Spectral gap of a quantum graph with 14 vertices and 15 wires

The wires are AB, AC, DG, EF, GH, GN of length 1; CE, CK, DH, EL of length 2; AI, BD, BJ, FH, FM of length 4. The Hamiltonian is −d²/dx², with ψ continuous and outgoing slopes that add up to zero at each vertex, so λ₁ = 0. Bound the gap λ₂. Does an extra wire raise it or lower it?

Bounds are rounded outwards (lower ones down, upper ones up). Percentages and ratios come from the printed bounds.

Cutting AI, BJ, CK, EL, FM or GN disconnects the graph, so rearrangement compares it only with an interval of the same length 34 (Nicaise): λ₂ ≥ π²/1156 ≥ 0.00853.

From above, take ψ linear on each wire, with A = −6, B = −7, C = −3, D = 3, E = 4, F = 7, G = 4, H = 5, I = −11, J = −12, K = −4, L = 5, M = 12, N = 4.

wire | ℓ | ∫ψ′² | ∫ψ | ∫ψ²
AB | 1 | 1 | −13/2 | 127/3
AC | 1 | 9 | −9/2 | 21
AI | 4 | 25/4 | −34 | 892/3
BD | 4 | 25 | −8 | 148/3
BJ | 4 | 25/4 | −38 | 1108/3
CE | 2 | 49/2 | 1 | 26/3
CK | 2 | 1/2 | −7 | 74/3
DG | 1 | 1 | 7/2 | 37/3
DH | 2 | 2 | 8 | 98/3
EF | 1 | 9 | 11/2 | 31
EL | 2 | 1/2 | 9 | 122/3
FH | 4 | 1 | 24 | 436/3
FM | 4 | 25/4 | 38 | 1108/3
GH | 1 | 1 | 9/2 | 61/3
GN | 1 | 0 | 4 | 16
all | 34 | 373/4 | −1/2 | 4441/3

With its mean removed, λ₂ ≤ (373/4)/(4441/3 − (−1/2)²/34) = 38046/603973 ≤ 0.06300.

On all such functions, ∫ψ′² − 0.06∫ψ² has the diagonal (2.13, 1.32, 1.9, 1.61, 1.9, 1.32, 2.94, 1.61, 0.17, 0.17, 0.46, 0.46, 0.17, 0.98) and the off-diagonals −1.01 for ℓ = 1, −0.52 for ℓ = 2 and −0.29 for ℓ = 4. Of its pivots 2.13, 0.841, 1.15, 1.49, 1.66, 0.706, 2.25, 0.452, 0.031, −0.474, 0.507, 0.244, 0.026, 0.091, one is negative, so these functions' gap exceeds 0.06. The rest of a general ψ vanishes at the vertices, adds its energy without a cross term, and costs at least π²/16. By Cauchy–Schwarz, 1/λ₂ ≤ 1/0.06 + 16/π², so λ₂ ≥ 0.05468. Dividing the wires into equal elements, the same two arguments give:

length | nodes | lower | upper | width/upper | time
1 | 33 | 0.05832 | 0.05867 | 0.60% | 2 ms
1/2 | 67 | 0.058368 | 0.058456 | 0.15% | 4 ms
1/4 | 135 | 0.058380 | 0.058402 | 0.038% | 10 ms
1/8 | 271 | 0.0583829 | 0.0583885 | 0.0096% | 50 ms

On a wire of length ℓ, a solution of energy k² is fixed by its end values, which allows an exact count. The number of levels below k² is Σ⌊kℓ/π⌋ plus the number of negative Gaussian pivots of the vertex matrix with diagonal Σ cot kℓ and off-diagonals −1/sin kℓ.

Here every kℓ is below π, so only the pivots count.

k | pivots, A to N | count
0.24162 | 8.81, 3.46, 4.75, 6.12, 6.88, 2.90, 9.31, 1.83, 0.091, −3.14, 1.97, 0.975, 0.042, 0.0016 | 1
0.24163 | 8.81, 3.46, 4.75, 6.12, 6.88, 2.90, 9.31, 1.83, 0.091, −3.14, 1.96, 0.974, 0.042, −0.00048 | 2

The count alone gives 0.0583802 ≤ λ₂ ≤ 0.0583851, and its lower bound is 6.8 times the first one. The elements' best lower bound is sharper, so in all 0.0583829 ≤ λ₂ ≤ 0.0583851.

An extra wire adds both a connection and some length. The same count is repeated for four of the 91 pairs of vertices, starting where the trial ψ differs most.

added | ℓ | trial ψ at its vertices | new λ₂ ≥ | new λ₂ ≤ | change of midpoint
JM | 1 | −12, 12 | 0.070778 | 0.070779 | +21%
JM | 3 | −12, 12 | 0.068180 | 0.068181 | +17%
JM | 8 | −12, 12 | 0.045693 | 0.045694 | −22%
BE | 1 | −7, 4 | 0.068762 | 0.068764 | +18%
BE | 3 | −7, 4 | 0.066572 | 0.066573 | +14%
BE | 8 | −7, 4 | 0.061376 | 0.061377 | +5.1%
CN | 1 | −3, 4 | 0.060311 | 0.060312 | +3.3%
CN | 3 | −3, 4 | 0.060061 | 0.060062 | +2.9%
CN | 8 | −3, 4 | 0.059495 | 0.059497 | +1.9%
DG | 1 | 3, 4 | 0.058398 | 0.058400 | +0.03%
DG | 3 | 3, 4 | 0.055579 | 0.055580 | −4.8%
DG | 8 | 3, 4 | 0.041882 | 0.041883 | −28%

Among these, the largest rise is 21%, for JM of length 1, and the largest fall is 28%, for DG of length 8.